A particle in an undecomino with two partitions

· · A · · ·
B C D E F G
H I J K · ·

A to K are unit squares. Walls of zero thickness stand between E and K and between H and I. Bound the lowest eigenvalue λ of the continuum −∇² in the lettered region, with ψ = 0 on its walls. How much does λ rise when one square is removed?

Bounds, including those on each rise, are rounded outwards (lower ones down, upper ones up). Gaps and rises come from the printed bounds.

Enlarging the region lowers λ, so the enclosing 6×3 box gives λ ≥ π²(1/36 + 1/9) ≥ 1.370. Rounding it into a disc of the same area 11 also lowers it (Faber–Krahn), so λ ≥ 2.4048²π/11 ≥ 1.651. Along a wall-to-wall chord of length ℓ, the kinetic energy is at least π²/ℓ² per unit probability. Summed over the axis-parallel chords through a point, 1/ℓ² is 1/36 + 1/9 = 5/36 in D; 1/9 + 1/9 = 2/9 in J; 1/36 + 1/4 = 5/18 in B and C; 1/9 + 1/4 = 13/36 in I; 1/36 + 1 = 37/36 in E, F and G; 1/9 + 1 = 10/9 in A and K; and no less in H. So λ ≥ 5π²/36 ≥ 1.370.

The inscribed 2×2 rectangle CDIJ gives λ ≤ π²/2 ≤ 4.935. A better trial state mixes the normalized ground states of four rectangles, each extended by zero: u₁ on CDIJ (2×2, level 4.935), u₂ on BCDEFG (6×1, level 10.15), u₃ on ADJ (1×3, level 10.97) and u₄ on IJK (3×1, level 10.97). Where they overlap, (∫uᵢuⱼ, ∫∇uᵢ·∇uⱼ) is (0.372, 1.03) for u₁u₂; (0.486, 1.74) for u₁u₃ and u₁u₄; (0.357, 0.490) for u₂u₃; (0.256, 0.563) for u₃u₄. These are rounded to the safe side, and ψ = 10u₁ + 2u₂ + u₃ + u₄ has ∫ψ² ≥ 142.26 and ∫|∇ψ|² ≤ 669.926, so λ ≤ 4.710.

Hersch's method gives each shared edge its own number p, and adds p∫ψ² over that edge to the energy on one side and −p∫ψ² on the other, which changes nothing in total. Each square then separates into intervals with these Robin coefficients at their ends (∞ at walls), and λ is at least the lowest square's level. The table gives each interval's two coefficients and its ground state, with rounded constants and coordinates measured within the square, and adds up the exact levels, each rounded down.

square | x ends: ground state | y ends: ground state | level ≥
A | (∞, ∞): sin(πx) | (−2.5, ∞): sinh(2.46(1−y)) | 9.86 − 6.08 = 3.78
B | (∞, −1.6): sinh(1.43x) | (2.5, ∞): sin(2.38(1−y)) | −2.04 + 5.66 = 3.62
C | (1.6, −0.5): sin(0.468x + 0.28) | (0.5, ∞): sin(1.84(1−y)) | 0.21 + 3.37 = 3.58
D | (0.5, 2.5): sin(1.40(1−x) + 0.51) | (0.2, 2.5): sin(1.26(1−y) + 0.47) | 1.96 + 1.58 = 3.54
E | (−2.5, 2.5): exp(−2.5x) | (∞, ∞): sin(πy) | −6.25 + 9.86 = 3.61
F | (−2.5, 2.5): exp(−2.5x) | (∞, ∞): sin(πy) | −6.25 + 9.86 = 3.61
G | (−2.5, ∞): sinh(2.46(1−x)) | (∞, ∞): sin(πy) | −6.08 + 9.86 = 3.78
H | (∞, ∞): sin(πx) | (∞, −2.5): sinh(2.46y) | 9.86 − 6.08 = 3.78
I | (∞, −0.1): sin(1.50x) | (∞, −0.5): sin(1.17y) | 2.26 + 1.35 = 3.61
J | (0.1, 2.5): sin(1.20(1−x) + 0.45) | (∞, −0.2): sin(1.43y) | 1.45 + 2.05 = 3.50
K | (−2.5, ∞): sinh(2.46(1−x)) | (∞, ∞): sin(πy) | −6.08 + 9.86 = 3.78

Hence λ ≥ 3.50, set by J. Subdividing tightens this. Each row below uses the optimal p on its grid for the lower bound, and Rayleigh–Ritz with piecewise biquadratic functions for the upper one. Graded parts grow as 1:3:5:… from both ends.

parts per side | numbers p | functions | lower | upper | gap/upper | time
1 | 11 | 23 | 3.57 | 4.11 | 13% | 8 ms
2 equal | 66 | 133 | 3.64 | 4.02 | 9.5% | 20 ms
4 equal | 308 | 617 | 3.76 | 3.97 | 5.3% | 40 ms
8 equal | 1320 | 2641 | 3.84 | 3.95 | 2.8% | 0.1 s
8 graded | 1320 | 2641 | 3.887 | 3.933 | 1.2% | 0.1 s
16 graded | 5456 | 10913 | 3.914 | 3.929 | 0.38% | 0.6 s

The certificate's 3.50 closes 81% of the gap between Faber–Krahn's 1.651 and the upper bound 3.929.

Removing a square can only raise λ. The same method encloses the new level, here for seven of the squares, favouring the well-occupied ones, beside the (uncertified) probability that each held before. Rises are measured from [3.914, 3.929].

removed | probability | lower | upper | rise
A | 1.2% | 4.208 | 4.227 | 7.1% to 8.0%
C, which cuts off BH | 22% | 6.886 | 6.947 | 75% to 78%
D, which cuts off A and EFG | 34% | 7.888 | 7.957 | 100% to 104%
F, which cuts off G | <0.1% | 3.909 | 3.932 | at most 0.46%
I | 16% | 6.193 | 6.248 | 57% to 60%
J, which cuts off K | 23% | 7.027 | 7.082 | 78% to 81%
K | 0.7% | 4.122 | 4.140 | 4.9% to 5.8%